Sturmian bounds for Li₄He₂H₂¹⁷⁺ as a piece of the square lattice

Nuclei 1–8, of charges 3, 2, 1, 3, 3, 1, 2, 3, are fixed in the xy plane at (0,0), (0,1), (1,1), (1,2), (2,0), (2,1), (3,1) and (3,2), in units of 0.5. An electron in ℝ³, at distances r₁, …, r₈ from them, has H = −½Δ − 3/r₁ − 2/r₂ − 1/r₃ − 3/r₄ − 3/r₅ − 1/r₆ − 2/r₇ − 3/r₈ in atomic units. We enclose its ground energy E.

Bounds are rounded outwards (lower ones down, upper ones up), and the ratios Mv/v up for E's lower bound and down for its upper one. Gaps and percentages of −E come from the printed bounds.

The point group C₂h makes the sites within {1,8}, {2,7}, {3,6} and {4,5} equivalent. The table gives the distances Rᵢⱼ, the potential of the other charges Zⱼ, and ⟨H⟩ (rounded up) in each nucleus's own 1s orbital. Distances, overlaps and matrices are shown rounded, but used unrounded.
site | to 1 | to 2 | to 3 | to 4 | to 5 | to 6 | to 7 | to 8 | Σ Zⱼ/Rᵢⱼ | 1s energy
1 | 0 | 0.5 | 0.707 | 1.12 | 1 | 1.12 | 1.58 | 1.80 | 14.9 | −18.8
2 | 0.5 | 0 | 0.5 | 0.707 | 1.12 | 1 | 1.5 | 1.58 | 19.2 | −18.2
3 | 0.707 | 0.5 | 0 | 0.5 | 0.707 | 0.5 | 1 | 1.12 | 25.2 | −14.3
4 | 1.12 | 0.707 | 0.5 | 0 | 1.12 | 0.707 | 1.12 | 1 | 16.4 | −20.3
Site 4 gives E ≤ −20.3, and merging all 18 units of charge gives E ≥ −162.

In the inner product of −½Δ + k²/2, k/rᵢ = Σₙ Pᵢₙ/n, where Pᵢₙ projects on the n² Sturmians of shell n about site i (hydrogen orbitals, all with exponent k). So H ≥ −k²/2 exactly when K = Σ ZᵢPᵢₙ/n is at most k (Birman–Schwinger). Past shell N, replacing 1/n by 1/(N+1) raises K and gives a lower bound on E, while replacing it by 0 gives an upper bound. As Σₙ Pᵢₙ = 1, either leaves a finite matrix.

For N = 1, K ≤ 9 + ½Σ ZᵢPᵢ₁, and that sum's nonzero eigenvalues are those of Mᵢⱼ = S(Rᵢⱼ)Zⱼ, with the overlap S(R) = (1+kR)e^(−kR). For a positive v, the top one lies between the least and greatest (Mv)ᵢ/vᵢ (Collatz–Wielandt). At k = 10.7, S(0.5) = 0.030, S(0.707) = 0.0044 and the rest are under 0.0005. Here are M, with its columns summed over equivalent sites, and a v:
M | 1,8 | 2,7 | 3,6 | 4,5 | v | Mv/v
1 | 3.000 | 0.060 | 0.005 | 0.001 | 1 | 3.066
2 | 0.090 | 2.000 | 0.030 | 0.014 | 1 | 2.135
3 | 0.014 | 0.061 | 1.030 | 0.104 | 1 | 1.209
4 | 0.001 | 0.009 | 0.035 | 3.000 | 1 | 3.045
So K ≤ 9 + 3.066/2 ≤ 10.7, and E ≥ −57.245.
For the upper bound, K ≥ Σ ZᵢPᵢ₁. At k = 4.3, S(0.5) = 0.367, S(0.707) = 0.193, S(1) = 0.072, S(1.12) = 0.047, S(1.5) = 0.012, S(1.58) = 0.0087 and S(1.80) = 0.0038. Here are M, with its columns summed over equivalent sites, and a v:
M | 1,8 | 2,7 | 3,6 | 4,5 | v | Mv/v
1 | 3.011 | 0.751 | 0.241 | 0.358 | 1 | 4.361
2 | 1.127 | 2.024 | 0.439 | 0.722 | 1 | 4.311
3 | 0.722 | 0.878 | 1.367 | 1.680 | 1 | 4.646
4 | 0.358 | 0.481 | 0.560 | 3.142 | 1 | 4.541
So K reaches 4.311 ≥ 4.3, and E ≤ −9.245.

More shells, with k tuned, give these bounds in interval arithmetic. Only functions invariant under C₂h are needed, as the ground state is positive.
N | functions | tail 18/(N+1) | lower | upper | gap/(−E) | time
1 | 4 | 9 | −55.2 | −9.5 | 193% | 20 ms
2 | 16 | 6 | −32.8 | −14.2 | 79% | 20 ms
3 | 40 | 9/2 | −26.1 | −18.5 | 32% | 10 ms
4 | 80 | 18/5 | −24.4 | −21.4 | 13% | 20 ms
6 | 224 | 18/7 | −23.80 | −23.36 | 1.9% | 60 ms
8 | 480 | 2 | −23.72 | −23.56 | 0.68% | 0.2 s
12 | 1456 | 18/13 | −23.679 | −23.637 | 0.18% | 3.3 s
13 | 1820 | 9/7 | −23.676 | −23.642 | 0.14% | 5.1 s
From N = 8 to 13 the gap falls like N^−3.2. The upper bound passes site 4's −20.3 by N = 4. An uncertified Ritz calculation in 434 Gaussians gives −23.663.

A cut only misprices the weight beyond it. Here, uncertified, are the N = 13 trial state's weights ⟨Pᵢₙ⟩ in percent, the Gaussians' ⟨1/rᵢ⟩ = −∂E/∂Zᵢ, and the same derivative of the N = 2 lower bound.
site | n=1 | 2 | 3 | 4 | 5 | 6 | n>6 | ⟨1/rᵢ⟩ | at N=2
1 | 4.2 | 10.0 | 19.8 | 26.7 | 22.1 | 10.0 | 7.2 | 1.21 | 4.16
2 | 7.7 | 18.0 | 25.4 | 23.1 | 14.1 | 6.5 | 5.2 | 1.45 | 2.78
3 | 24.9 | 37.4 | 24.2 | 8.9 | 2.3 | 1.0 | 1.3 | 2.24 | 2.65
4 | 15.0 | 23.2 | 27.8 | 20.9 | 8.6 | 2.0 | 2.5 | 1.78 | 3.22
So ⟨−½Δ⟩ ≈ −23.66 + 6×1.21 + 4×1.45 + 2×2.24 + 6×1.78 ≈ 4.6. Cutting only some sites from 8 shells to 2 drops the lower bound from −23.72 to −26.23 for {1,8} (11% of −E), −25.01 for {4,5} (5.5%), −24.84 for {2,7} (4.7%) and −23.88 for {3,6} (0.68%).

Taking one nucleus away, with the others fixed, releases its repulsion less the rise in E:
removed | N | new E | repulsion lost | net energy released
1 | 8 | [−20.72, −20.60] | [44.762, 44.763] | [41.68, 41.85]
2 | 8 | [−21.35, −21.20] | [38.313, 38.314] | [35.83, 36.03]
3 | 8 | [−21.72, −21.54] | [25.168, 25.169] | [23.03, 23.25]
4 | 8 | [−19.69, −19.52] | [49.194, 49.195] | [45.03, 45.25]
Losing nucleus 4 provably releases most among these.